Where Temple's bound loses for ¹Σ⁺ and ³Σ⁺ in two electrons on three charges 3/4 (line with spacings R and 3R/2, R = 4 bohr)

Two electrons move in the continuum around fixed point charges: X(1), X(2) and X(3) lie on a line in that order, with spacings R and 3R/2, where R = 4. In atomic units Ĥ = h₁ + h₂ + 1/r₁₂, with h = −∇²/2 − (3/4)/r_X(1) − (3/4)/r_X(2) − (3/4)/r_X(3). Energies omit the Coulomb energy among the centres, (9/16)/4 + (9/16)/6 + (9/16)/10 ≈ 0.291. The point group is C∞v, of whose rotations about the z axis only multiples of 45° are used to sort the states. In each of the sectors ¹Σ⁺ (totally symmetric) and ³Σ⁺, the levels are E₀ ≤ E₁ ≤ …, with each multiplet counted once. How is a trial function's residual spread over kinetic energy, and what does weighting it gain?

Bounds are rounded outwards (lower ones and ρ down, upper ones up), and gaps and percentages come from the printed numbers. Gaps, w and w·m are rounded up, and shares of ‖r‖² down.

Certified lower bounds on the levels of h include −0.6155 (1σ), −0.5037 (2σ) and −0.4717 (3σ). Their sums bound the levels of Ĥ, as the repulsion is positive. Bazley's projection, 1/r₁₂ ≥ (Q r₁₂ Q)⁻¹ with Q spanned by the pairs of 30 orbitals, restores part of it:

sector | some low configurations without repulsion | Bazley's E₀ ≥ | Bazley's E₁ ≥
¹Σ⁺ | (1σ)² −1.2310, 1σ 2σ −1.1192, 1σ 3σ −1.0872 | −0.9686 | −0.9160
³Σ⁺ | 1σ 2σ −1.1192, 1σ 3σ −1.0872, 2σ 3σ −0.9754 | −0.9654 | −0.8837

For a normalized ψ of K symmetrized correlated Gaussians, λ = ⟨Ĥ⟩ is an upper bound and r = (Ĥ − λ)ψ is the residual. If λ < ρ ≤ E₁, then (Ĥ − E₀)(Ĥ − ρ) ≥ 0, which gives Temple's E₀ ≥ λ − ‖r‖²/(ρ − λ). Even with half its kinetic energy, h is certified to stay above −0.99. So with T the electrons' kinetic energy and any s > 0, Ĥ + c ≥ (T + s)/2 for c = 1.98 + s/2. Dividing the product by Ĥ + c discounts the residual's short wavelengths, and gives the weighted bound E₀ ≥ λ − μ(ρ + c)/(ρ − λ) for a certified μ ≥ 2⟨r|(T + s)⁻¹|r⟩. Both norms are rounded up far enough to cover the rounding of λ.

Both norms come from m(t) = ⟨r|exp(−tT)|r⟩, in which kinetic energies above about 1/t are damped: ‖r‖² = m(0), and μ must be at least 2∫exp(−st)m(t)dt over t > 0. That integrand is convex, so trapezoids overestimate it, and any μ ≥ Σ w·m will do. The weight w is exp(−st) times the lengths of the intervals beside t, with 2/s for the unbounded one. Each sector's first table has m for several bases, and that sum for the largest, all rounded up. Its second compares some smaller bases' gaps with their error, estimated by the height δ of their λ above the best one.

¹Σ⁺ has ρ = −0.916, s = 0.5 and c = 2.23:

t | m, K = 16 | m, K = 64 | m, K = 256 | w | w·m
0 | 0.107 | 0.0242 | 0.00358 | 2.00×10⁻⁵ | 7.16×10⁻⁸
2×10⁻⁵ | not computed | not computed | 0.000564 | 0.000100 | 5.64×10⁻⁸
0.0001 | not computed | not computed | 0.000163 | 0.000480 | 7.83×10⁻⁸
0.0005 | not computed | 0.00663 | 5.41×10⁻⁵ | 0.00190 | 1.03×10⁻⁷
0.002 | not computed | 0.00260 | 2.02×10⁻⁵ | 0.00950 | 1.92×10⁻⁷
0.01 | 0.0342 | 0.000740 | 5.84×10⁻⁶ | 0.0478 | 2.80×10⁻⁷
0.05 | 0.0102 | 0.000205 | 1.71×10⁻⁶ | 0.186 | 3.19×10⁻⁷
0.2 | 0.00238 | 5.86×10⁻⁵ | 4.94×10⁻⁷ | 0.860 | 4.25×10⁻⁷
1 | 0.000352 | 8.69×10⁻⁶ | 6.29×10⁻⁸ | 2.92 | 1.84×10⁻⁷

The sum is at most 1.71×10⁻⁶. With μ = 1.71×10⁻⁶ and λ = −0.9676315 the gap is 1.71×10⁻⁶·1.314/0.0516315 ≤ 0.0000436, against Temple's 0.00358/0.0516315 ≤ 0.0694. So E₀ ∈ [−0.9676751, −0.9676315].

K | λ | δ | ‖r‖² | μ | Temple gap/δ | weighted gap/δ
4 | −0.939 | 0.0286 | 0.179 | 0.0433 | 272 | 86
8 | −0.957 | 0.0106 | 0.142 | 0.0161 | 327 | 49
16 | −0.9640 | 0.00363 | 0.107 | 0.00772 | 614 | 58

³Σ⁺ has ρ = −0.884, s = 0.5 and c = 2.23:

t | m, K = 16 | m, K = 64 | m, K = 256 | w | w·m
0 | 0.0927 | 0.0216 | 0.00260 | 2.00×10⁻⁵ | 5.20×10⁻⁸
2×10⁻⁵ | not computed | not computed | 0.000235 | 0.000100 | 2.35×10⁻⁸
0.0001 | not computed | not computed | 7.37×10⁻⁵ | 0.000480 | 3.54×10⁻⁸
0.0005 | not computed | 0.00452 | 2.45×10⁻⁵ | 0.00190 | 4.66×10⁻⁸
0.002 | 0.0497 | 0.00157 | 8.29×10⁻⁶ | 0.00950 | 7.88×10⁻⁸
0.01 | 0.0221 | 0.000468 | 2.69×10⁻⁶ | 0.0478 | 1.29×10⁻⁷
0.05 | 0.00610 | 0.000124 | 9.40×10⁻⁷ | 0.186 | 1.75×10⁻⁷
0.2 | 0.00167 | 3.18×10⁻⁵ | 2.86×10⁻⁷ | 0.860 | 2.46×10⁻⁷
1 | 0.000242 | 4.54×10⁻⁶ | 3.83×10⁻⁸ | 2.92 | 1.12×10⁻⁷

The sum is at most 8.99×10⁻⁷. With μ = 9.00×10⁻⁷ and λ = −0.9646423 the gap is 9.00×10⁻⁷·1.346/0.0806423 ≤ 0.0000151, against Temple's 0.00260/0.0806423 ≤ 0.0323. So E₀ ∈ [−0.9646574, −0.9646423].

K | λ | δ | ‖r‖² | μ | Temple gap/δ | weighted gap/δ
2 | −0.890 | 0.0746 | 0.178 | 0.0890 | 398 | 268
4 | −0.938 | 0.0266 | 0.180 | 0.0424 | 125 | 40
8 | −0.9561 | 0.00854 | 0.142 | 0.0154 | 231 | 34
16 | −0.9622 | 0.00244 | 0.0927 | 0.00500 | 486 | 35

At most 2.72 m(t) of ‖r‖² can lie at kinetic energies T < 1/t, so the rest lies higher. That share is shown for the largest basis, using a lower bound on its ‖r‖². The table also gives the factors by which the error and the two norms fall as K grows, and the enclosure's width relative to the ionization energy (the ion's ground energy, from a separate trial function, less this level's upper bound: −0.615 + 0.967 = 0.352 for ¹Σ⁺, −0.615 + 0.964 = 0.349 for ³Σ⁺).

sector | share of ‖r‖² | K | δ falls by | μ by | ‖r‖² by | width | seconds for the largest basis
¹Σ⁺ | 1 − 2.72·0.000163/0.00357 ≥ 87% at T > 10000 | 4 → 16 | 7.9 | 5.6 | 1.7 | 0.012% | 20
³Σ⁺ | 1 − 2.72·0.000235/0.00259 ≥ 75% at T > 50000 | 4 → 16 | 11 | 8.5 | 1.9 | 0.0043% | 23